Closing an energy window from both sides: one C–C π bond and two C–N π bonds of cyanoacetylene with its C1–C2–C3 angle at 165°

Cyanoacetylene (C₃HN, SMILES C#CC#N, with its heavy atoms numbered from the left), with its C1–C2–C3 angle set to 165°. It lies in the xy plane. Bond lengths in Å: C1–C2 1.20; C3–N 1.15. We keep 6 electrons in 6 localized RHF/6-31G orbitals, and freeze the other 20. Filled in the mean field: 1 = πz(C3–N), 2 = π(C3–N), 3 = π(C1–C2). Empty: 4 = π*(C1–C2), 5 = πz*(C3–N), 6 = π*(C3–N).

H = Σ h_pq E_pq + ½ Σ (pq|rs)(E_pq E_rs − δ_qr E_ps), where E_pq = a_p†a_q + b_p†b_q, and a and b annihilate up and down electrons. Our bounds are for this finite model, defined by these rounded integrals, with h_pq = h_qp, (pq|rs) = (qp|rs) = (rs|pq) and all others zero. Repulsion integrals under 3 were replaced by their mean field. All energies are in millihartree.
h11 = −2388, h22 = −2387, h33 = −1805, h44 = −1422, h55 = −2018, h66 = −2010, h15 = −1, h23 = −84, h24 = −71, h26 = −4, h34 = 189, h36 = −99, h46 = 79
(11|11) = 516, (11|22) = 475, (11|33) = 216, (11|44) = 217, (11|55) = 525, (11|66) = 486, (22|22) = 517, (22|33) = 219, (22|44) = 220, (22|55) = 487, (22|66) = 525, (33|33) = 472, (33|44) = 483, (33|55) = 234, (33|66) = 240, (44|44) = 517, (44|55) = 235, (44|66) = 240, (55|55) = 556, (55|66) = 513, (66|66) = 556
(12|12) = 21, (15|15) = 157, (16|16) = 15, (23|23) = 7, (24|24) = 11, (25|25) = 16, (26|26) = 157, (34|34) = 139, (36|36) = 16, (46|46) = 9, (56|56) = 22
(11|15) = −30, (11|23) = 8, (11|24) = 37, (11|26) = −27, (11|34) = −43, (11|36) = 39, (22|15) = −28, (22|23) = 8, (22|24) = 43, (22|26) = −31, (22|34) = −44, (22|36) = 44, (33|15) = 44, (33|24) = −31, (33|26) = 46, (33|34) = −14, (33|36) = −43, (33|46) = 19, (44|15) = 44, (44|24) = −35, (44|26) = 45, (44|34) = 3, (44|36) = −45, (44|46) = 18, (55|15) = −21, (55|23) = 10, (55|24) = 36, (55|26) = −20, (55|34) = −50, (55|36) = 40, (55|46) = 4, (66|15) = −19, (66|23) = 11, (66|24) = 41, (66|26) = −20, (66|34) = −53, (66|36) = 45, (66|46) = 4
(12|14) = 3, (12|35) = 3, (12|56) = 19, (15|23) = 19, (15|24) = −11, (15|26) = 126, (15|34) = −12, (15|36) = −5, (15|46) = 19, (16|25) = 16, (23|26) = 24, (23|34) = −20, (23|36) = 3, (23|46) = 5, (24|26) = −12, (24|34) = −7, (24|36) = 11, (26|34) = −13, (26|36) = −4, (26|46) = 23, (34|46) = −24, (35|56) = 3, (36|46) = −4

We want a narrow window on the energy E of the lowest singlet. Is the lower bound or the trial state more at fault? The variational 2-RDM (two-electron reduced density matrix) lower bound, or bootstrap, is a semidefinite program. Its unknowns are the one- and two-body moments (expectation values), and it minimizes ⟨H⟩ under conditions that the true state meets. The moments that it finds, the minimizer, need not be those of any state. They can be taken real, and averaged over spin rotations and the changes of orbitals' signs that leave H unchanged. We start with the sum rules ⟨N⟩ = 6, ⟨E_pq N⟩ = 6⟨E_pq⟩ and ⟨S²⟩ = 0, and with ⟨O†O⟩ ≥ 0 for every O that removes two electrons (the P condition), adds two (Q) or moves one (G). At each step we try further conditions, going on to larger ones, up to a limit, if none gains much. We shortlist them by their results, and from that list keep the cheapest that gains at least nine tenths as much as the best. We then try some larger trial states, and take the smallest that would gain more than that condition did. As if full CI were out of reach, we allow at most 148 coefficients.

For orbital 1, say, α1 = a1†a1, β1 = b1†b1, α1′ = 1 − α1, n1 = E11, m1 = 2 − n1, S1 is its spin, and z1, s1 and d1 project on zero, single and double occupation. A configuration lists the number of electrons in each orbital. The upper bound comes from a cheap configuration-interaction (CI) trial state, here CI in the configurations 222000, 112011, 022020 and 202002, at −8144.875. Its main configurations, with their weights rounded down, are 222000 94.8%, 112011 1.9%, 022020 1.5%, 202002 1.5%. We start from the minimizer's likeliest configuration, and add others, now and later, in order of their gains in perturbation theory. Numbers are computed in floating point unless they are called proved. Proved bounds are rounded outwards. Unproved energies and gains can be off by 1 in their last digit, as we round them so that they add up. Working uses the printed numbers, an expectation value given without working uses the unrounded moments, and a 0 may be a small number rounded.

Step 1. P, Q and G give −8181.930, which leaves a gap of 37.055. We show a few of the moments, rounded, in units of 10⁻⁴. We mostly pick ones that differ a lot from the trial state's, or that a test below depends on.
moment | meaning | trial state | minimizer
m3 | holes in π(C1–C2) | 0 | 668
n4 | electrons in π*(C1–C2) | 0 | 688
z3 | π(C1–C2) empty | 0 | 322
m1n5 | holes in πz(C3–N) times electrons in πz*(C3–N) | 828 | 1050
m2n5 | holes in π(C3–N) times electrons in πz*(C3–N) | 198 | 340
E43² | a pair from π(C1–C2) to π*(C1–C2) | 0 | −3405
E32E64 | electrons from π(C3–N) to π(C1–C2) and from π*(C1–C2) to π*(C3–N) | 0 | −332
Against the trial state, the minimizer changes the terms of H that move no electrons by +46.26. Among the others, it saves most on moving a pair from π(C1–C2) to π*(C1–C2) (−47.33).
With K = n4 + n5 + n6 electrons excited, ⟨K(K − 1)⟩/⟨K⟩ would be 1 for double excitations alone. It is 1.00 in the trial state and 1.50 in the minimizer, whose excitations come in larger bunches.

Erdahl's T1 condition is ⟨O†O + OO†⟩ ≥ 0 for any sum O of products of three annihilators. The three-body terms cancel. T2 is like T1, but for products of a creator followed by two annihilators. The negative eigenvalues of the whole T1 matrix, over spin orbitals, add up to −1355 in those units, with most weight on products of the orbitals 346 (12%), 125 (8%), 246 (7%) and 345 (7%). Those of T2 add up to −6428, led by 2†34 (4%), 3†26 (3%), 3†34 (3%) and 3†36 (3%).

To find the numbered tests, we scan thousands of simple inequalities at the minimizer, and pick a few that it breaks, favouring short ones with a large estimated gain.

(1) An odd number of electrons in πz(C3–N), π(C3–N) and πz*(C3–N) leaves a net spin. With Y = m1 + m2 − n5 − 1 and T = S1 + S2 + S5, Y + 2Tz is odd, so its square is at least 1, and averaging over rotations gives 3Y² + 4T² ≥ 3.
⟨Y²⟩ = ⟨1 − m1 − m2 + 3 n5 + 2 z1 + 2 z2 + 2 d5 + 2 m1m2 − 2 m1n5 − 2 m2n5⟩ = 10000 − 647 − 755 + 3(645) + 2(201) + 2(241) + 2(204) + 2(311) − 2(1050) − 2(340) = 9667
⟨T²⟩ = ⟨¾ s1 + ¾ s2 + ¾ s5 + 2 S1·S2 + 2 S1·S5 + 2 S2·S5⟩ = ¾(244) + ¾(274) + ¾(238) + 2(−93) + 2(−158) + 2(61) = 187
⟨3Y² + 4T² − 3⟩ = 3(9667) + 4(187) − 30000 = −251, which is impossible. The trial state gives 0.

(2) This tests the amplitude for moving two electrons from π(C3–N) and π*(C1–C2) to π(C1–C2) and π*(C3–N) with the T2 operators u = b3†a3a4 and v = b2†a3a6, writing (u,v) for ⟨u†v + vu†⟩.
(u,u) = ⟨α3β3′α4 + α3′β3α4′⟩ = ⟨½ m3 − z3 + ⅔ S3·S4⟩ = ½(668) − 322 + ⅔(3) = 14
(v,v) = ⟨β2′α3α6 + β2α3′α6′⟩ = ⟨½ m3 − ¼ m2m3 + ¼ m2n6 − ¼ m3n6 + ⅓ S2·S3 + ⅓ S2·S6 + ⅓ S3·S6⟩ = ½(668) − ¼(326) + ¼(1190) − ¼(299) + ⅓(4) + ⅓(−143) + ⅓(−29) ≈ 419
(u,v) = ⟨−a6†b3†b2a4⟩ = ⟨−⅓ E32E64 − ⅙ E62E34⟩ = −⅓(−332) − ⅙(−157) ≈ 137
For O = 4u − v, (O,O) = 16(14) + 419 − 8(137) = −453, which is impossible. The trial state gives 163.

Braces limit O to some orbitals. Three sets in braces give the orbitals for each of O's three factors.
A condition's cost is its number of Lagrange multipliers: one for an equation or inequality, and r(r + 1)/2 for each spin block with r rows, which makes 2034 for P, Q and G. Its least eigenvalue is that of its matrix at the current minimizer, in the moments' units, with a row for each distinct product of operators. Its gain is the rise in the bound when we add it and solve again.
To search for good orbitals for a type of condition, we estimate the gains of many choices, solve with up to three of the most promising, and list the best. Other candidates may just take the orbitals of a numbered test. In all we solve with 10 conditions, and list 7.
condition | cost | least eigenvalue | gain
(1) alone | 1 | – | 0.050
(2) with any coefficients | 3 | −28 | 0.458
(1) for every choice of orbitals | 20 | – | 0.057
T1 on {3,4,6} | 37 | −13 | 0.255
T2 on {2,3}†{3}{4,6} | 46 | −29 | 0.492
T1 on {3,4}{2,3,6}{2,4,6} | 181 | −51 | 1.237
T2 on {3,4}†{2,4,6}{3,4,6} | 484 | −47 | 0.626
We keep T1 on {3,4}{2,3,6}{2,4,6}, and the gap falls to 35.818.

We can also lower the upper bound. The trial state has 5 coefficients, one for each spin-adapted configuration, and we try some with more.
trial state | coefficients | fall in energy
the same CI with 220200 and 002022 added | 7 | 22.874
the same CI with 220200, 002022, 211101 and 202101 added | 10 | 25.187
CI with at most two singly occupied orbitals | 110 | 5.935
multireference CISD (up to two electrons moved from 222000 or 112011) | 129 | 30.434
We move to the same CI with 220200 and 002022 added, at −8167.749, and the gap falls to 12.944.

Step 2.
moment | meaning | trial state | minimizer
m3 | holes in π(C1–C2) | 434 | 663
n4 | electrons in π*(C1–C2) | 434 | 678
z3 | π(C1–C2) empty | 217 | 312
m1n5 | holes in πz(C3–N) times electrons in πz*(C3–N) | 893 | 1040
E51E62 | electrons from πz(C3–N) to πz*(C3–N) and from π(C3–N) to π*(C3–N) | −2695 | −3055
⟨K(K − 1)⟩/⟨K⟩ is 1.36, against 1.07 in the trial state.

The negative eigenvalues of T1 add up to −902, led by 345 (11%), 134 (10%), 256 (9%) and 156 (6%). Those of T2 add up to −4314, led by 5†15 (4%), 1†26 (3%), 2†15 (3%) and 3†35 (3%).

(3) This tests the amplitude for moving two electrons from πz(C3–N) and πz*(C3–N) to π(C3–N) and π*(C3–N) with the T2 operators u = b2†a1a5, v = b5†a5a6 and w = b1†a1a6.
(u,u) = ⟨α1β2′α5 + α1′β2α5′⟩ = ⟨½ m1 − ¼ m1m2 − ¼ m1n5 + ¼ m2n5 + ⅓ S1·S2 + ⅓ S1·S5 + ⅓ S2·S5⟩ = ½(647) − ¼(353) − ¼(1040) + ¼(359) + ⅓(−84) + ⅓(−161) + ⅓(59) = 3
(v,v) = ⟨α5β5′α6 + α5′β5α6′⟩ = ⟨½ n5 − d5 + ⅔ S5·S6⟩ = ½(647) − 206 + ⅔(−84) = 61.5
(w,w) = ⟨α1β1′α6 + α1′β1α6′⟩ = ⟨½ m1 − z1 + ⅔ S1·S6⟩ = ½(647) − 202 + ⅔(61) ≈ 162
(u,v) = ⟨a6†b2†b5a1⟩ = ⟨⅙ E21E65 + ⅓ E61E25⟩ = ⅙(−130) + ⅓(−55) = −40
(u,w) = ⟨−a6†b2†b1a5⟩ = ⟨−⅓ E21E65 − ⅙ E61E25⟩ = −⅓(−130) − ⅙(−55) = 52.5
(v,w) = ⟨−a1†b5†b1a5⟩ = ⟨⅔ S1·S5⟩ = ⅔(−161) ≈ −107
For O = 2u + 2v + w, (O,O) = 4(3) + 4(61.5) + 162 + 8(−40) + 4(52.5) + 4(−107) = −118, which is impossible. The trial state gives 15.5.

(4) The spin of πz*(C3–N) can couple to π(C1–C2) only while that holds one electron, and S3·S5 is −¾ in a singlet and ¼ in a triplet. So S3·S5 ≤ ¼ s3.
⟨¼ s3 − S3·S5⟩ = ¼(39) − 38 = −28.25, which is impossible. The trial state gives 0.

We can ask that a few orbitals have a positive reduced density matrix, with only the electron numbers and spins that the other orbitals can complete. Its higher moments are new unknowns, shared with any other condition on those orbitals. A density matrix has a row for each allowed state. Higher moments are chosen to make the least eigenvalue as large as possible, even where kept conditions share them.
We solve with 21 conditions, and list 9. From a long list like this one we also drop some at random, but never the best of all.
condition | cost | least eigenvalue | gain
(4) for every choice of orbitals | 30 | – | 0.010
T1 on {1,2,5,6} | 220 | −24 | 0.472
T2 on {1,2,4,5,6}†{1}{5,6} | 265 | −18 | 0.411
T2 on {1,2,5}†{1,6}{5,6} | 276 | −17 | 0.354
T1 on {1,2}{5,6}{1,2,4,6} | 289 | −25 | 0.585
T2 on {3,4}†{2,4,6}{3,4,6} | 484 | −4.4 | 0.054
density matrix of {1,2,5,6} | 860 | −1.1 | 1.193
T1 on {1,2,4,5,6} | 875 | −32 | 0.812
all of T1 | 2695 | −50 | 1.229
We keep the density matrix of {1,2,5,6}, and the gap falls to 11.751.

trial state | coefficients | fall in energy
the same CI with 110211 and 202101 added | 10 | 2.596
CI with a fixed number of electrons in each group of orbitals (2 in {1,5}, 2 in {2,6}, 2 in {3,4}) | 37 | 4.448
CISD (up to two electrons moved from 222000) | 55 | 2.729
multireference CISD (up to two electrons moved from 222000 or 220200) | 85 | 6.052
We move to the same CI with 110211 and 202101 added, at −8170.345, and the gap falls to 9.155.

Step 3.
moment | meaning | trial state | minimizer
z3 | π(C1–C2) empty | 242 | 309
m3n4 | holes in π(C1–C2) times electrons in π*(C1–C2) | 969 | 1255
m3n5 | holes in π(C1–C2) times electrons in πz*(C3–N) | 14 | 385
n4n5 | electrons in π*(C1–C2) times electrons in πz*(C3–N) | 14 | 383
E43² | a pair from π(C1–C2) to π*(C1–C2) | −3018 | −3380
Against the trial state, the minimizer changes the terms of H that move no electrons by +16.42. Among the others, it saves most on moving a pair from π(C1–C2) to π*(C1–C2) (−5.02), then two electrons from πz(C3–N) and π(C3–N) to πz*(C3–N) and π*(C3–N) (−5.01), then two electrons from π(C3–N) and π(C1–C2) to π*(C1–C2) and π*(C3–N) (−3.74).
⟨K(K − 1)⟩/⟨K⟩ is 1.48, against 1.10 in the trial state.

The negative eigenvalues of T1 add up to −586, led by 134 (11%), 256 (8%), 345 (8%) and 235 (6%). Those of T2 add up to −3008, led by 5†15 (4%), 4†34 (4%), 5†34 (4%) and 3†35 (3%).

(5) This tests the amplitude for moving two electrons from π(C1–C2) and π*(C1–C2) to π(C3–N) and π*(C3–N) with the T2 operators u = b3†a3a6, v = b2†a3a4 and w = b4†a4a6.
(u,u) = ⟨α3β3′α6 + α3′β3α6′⟩ = ⟨½ m3 − z3 + ⅔ S3·S6⟩ = ½(657) − 309 + ⅔(−22) ≈ 4.8
(v,v) = ⟨β2′α3α4 + β2α3′α4′⟩ = ⟨½ m3 − ¼ m2m3 + ¼ m2n4 − ¼ m3n4 + ⅓ S2·S3 + ⅓ S2·S4 + ⅓ S3·S4⟩ = ½(657) − ¼(104) + ¼(141) − ¼(1255) + ⅓(−9) + ⅓(−25) + ⅓(0) ≈ 12.7
(w,w) = ⟨α4β4′α6 + α4′β4α6′⟩ = ⟨½ n4 − d4 + ⅔ S4·S6⟩ = ½(674) − 309 + ⅔(−15) = 18
(u,v) = ⟨−a6†b2†b3a4⟩ = ⟨−⅓ E23E64 − ⅙ E63E24⟩ = −⅓(−48) − ⅙(39) = 9.5
(u,w) = ⟨−a3†b4†b3a4⟩ = ⟨⅔ S3·S4⟩ = ⅔(0) = 0
(v,w) = ⟨a6†b2†b4a3⟩ = ⟨⅙ E23E64 + ⅓ E63E24⟩ = ⅙(−48) + ⅓(39) = 5
For O = 4u − 3v + w, (O,O) = 16(4.8) + 9(12.7) + 18 − 24(9.5) + 8(0) − 6(5) ≈ −49, which is impossible. The trial state gives 46.

T2′ extends T2 by letting each of its two squares add its own single annihilators, on any of the same orbitals, to O. Doublet or quartet limits O to that spin.
We solve with 9 conditions, and list 8.
condition | cost | least eigenvalue | gain
quartet T2 on {3,4,6}†{2,3,4}{3,4,6} | 171 | −6.6 | 0.137
quartet T1 | 210 | −8.8 | 0.024
T2 on {2,3,4,6} | 2380 | −7.3 | 0.184
all of T1 | 2695 | −38 | 0.344
quartet T2 on {1,3,4,5,6}†{1,3,4,5,6}{2,3,4,5,6} | 2850 | −34 | 0.322
T2 on {1,2,3,4,5,6}†{1,2,3}{4,5,6} | 7371 | −25 | 0.256
T2′ on {1,2,3,4,6}†{3,4,5,6}{2,3,4,5,6} | 10053 | −31 | 1.200
T2′ on {1,2,3,4,6} | 10455 | −99 | 0.450
We keep T2′ on {1,2,3,4,6}†{3,4,5,6}{2,3,4,5,6}, and the gap falls to 7.955.

trial state | coefficients | fall in energy
CI with no singly occupied orbital (DOCI) | 20 | −23.389
CI with a fixed number of electrons in each group of orbitals (2 in {1,5}, 2 in {2,6}, 2 in {3,4}) | 37 | 1.852
CISD (up to two electrons moved from 222000) | 55 | 0.133
multireference CISD (up to two electrons moved from 222000 or 220200) | 85 | 3.456
We move to CI with a fixed number of electrons in each group of orbitals (2 in {1,5}, 2 in {2,6}, 2 in {3,4}), at −8172.197, and the gap falls to 6.103.

Step 4.
moment | meaning | trial state | minimizer
m1m3 | holes in πz(C3–N) times holes in π(C1–C2) | 33 | 230
m1n4 | holes in πz(C3–N) times electrons in π*(C1–C2) | 33 | 236
n4n5 | electrons in π*(C1–C2) times electrons in πz*(C3–N) | 33 | 228
E64 | an electron from π*(C1–C2) to π*(C3–N) | 0 | −218
E51E62 | electrons from πz(C3–N) to πz*(C3–N) and from π(C3–N) to π*(C3–N) | −2772 | −2894
⟨K(K − 1)⟩/⟨K⟩ is 1.35, against 1.14 in the trial state.

The negative eigenvalues of T1 add up to −199, led by 156 (13%), 236 (8%), 134 (8%) and 135 (7%). Those of T2 add up to −974, led by 5†15 (6%), 1†15 (4%), 3†15 (4%) and 3†35 (3%).

We solve with 6 conditions, and list 5.
condition | cost | least eigenvalue | gain
density matrices of {1,3,4,6} and {1,3,5,6} | 1720 | −0.72 | 0.098
all of T1 | 2695 | −23 | 0.072
quartet T2 | 4095 | −21 | 0.068
T2 on {1,3,4,5,6}†{1,4,5}{1,2,4,5,6} | 6600 | −8.3 | 0.041
T2′ on {1,2,3,4,6} | 10455 | −39 | 0.095
We keep the density matrices of {1,3,4,6} and {1,3,5,6}, and the gap falls to 6.005.

trial state | coefficients | fall in energy
the same CI with 202101, 112110 and 220101 added | 41 | 2.496
the same CI with 202101, 112110, 220101, 211200, 202020, 022002, 221001 and 211002 added | 46 | 4.036
multireference CISD (up to two electrons moved from 222000 or 220200) | 85 | 1.604
CISDT (up to three electrons moved from 222000) | 120 | −1.420
We move to the same CI with 202101, 112110 and 220101 added, at −8174.693, and the gap falls to 3.509.

We stop here, as the conditions' gains have become small next to their total so far.

These four additions cost 12814. Leaving out each addition in turn would lose 0.028, 0.206, 0.998 and 0.098. For comparison, with the last trial state, P, Q and G would leave 4.771 with all of T1 at a cost of 2695, or 3.294 with all of T2′ at a cost of 30201.

For the conditions that we kept, the Lagrange multipliers write H as a constant plus terms with nonnegative expectation values (a sum-of-squares certificate, too long to print). Rounding them and the trial state, checking in exact arithmetic and rounding the result outwards proves −8178.203 ≤ E ≤ −8174.692.
Evaluating the certificate in the trial state shows where the remaining gap is, rounded so as to add up: 0.147 in P, 0.053 in Q, 0.914 in G, 0.338 in T1 on {3,4}{2,3,6}{2,4,6}, 0.066 in the density matrix of {1,2,5,6}, 1.863 in T2′ on {1,2,3,4,6}†{3,4,5,6}{2,3,4,5,6} and 0.128 in the density matrices of {1,3,4,6} and {1,3,5,6}. Full CI, which is affordable here, gives −8177.208, so 2.515 of the gap is the trial state's own error.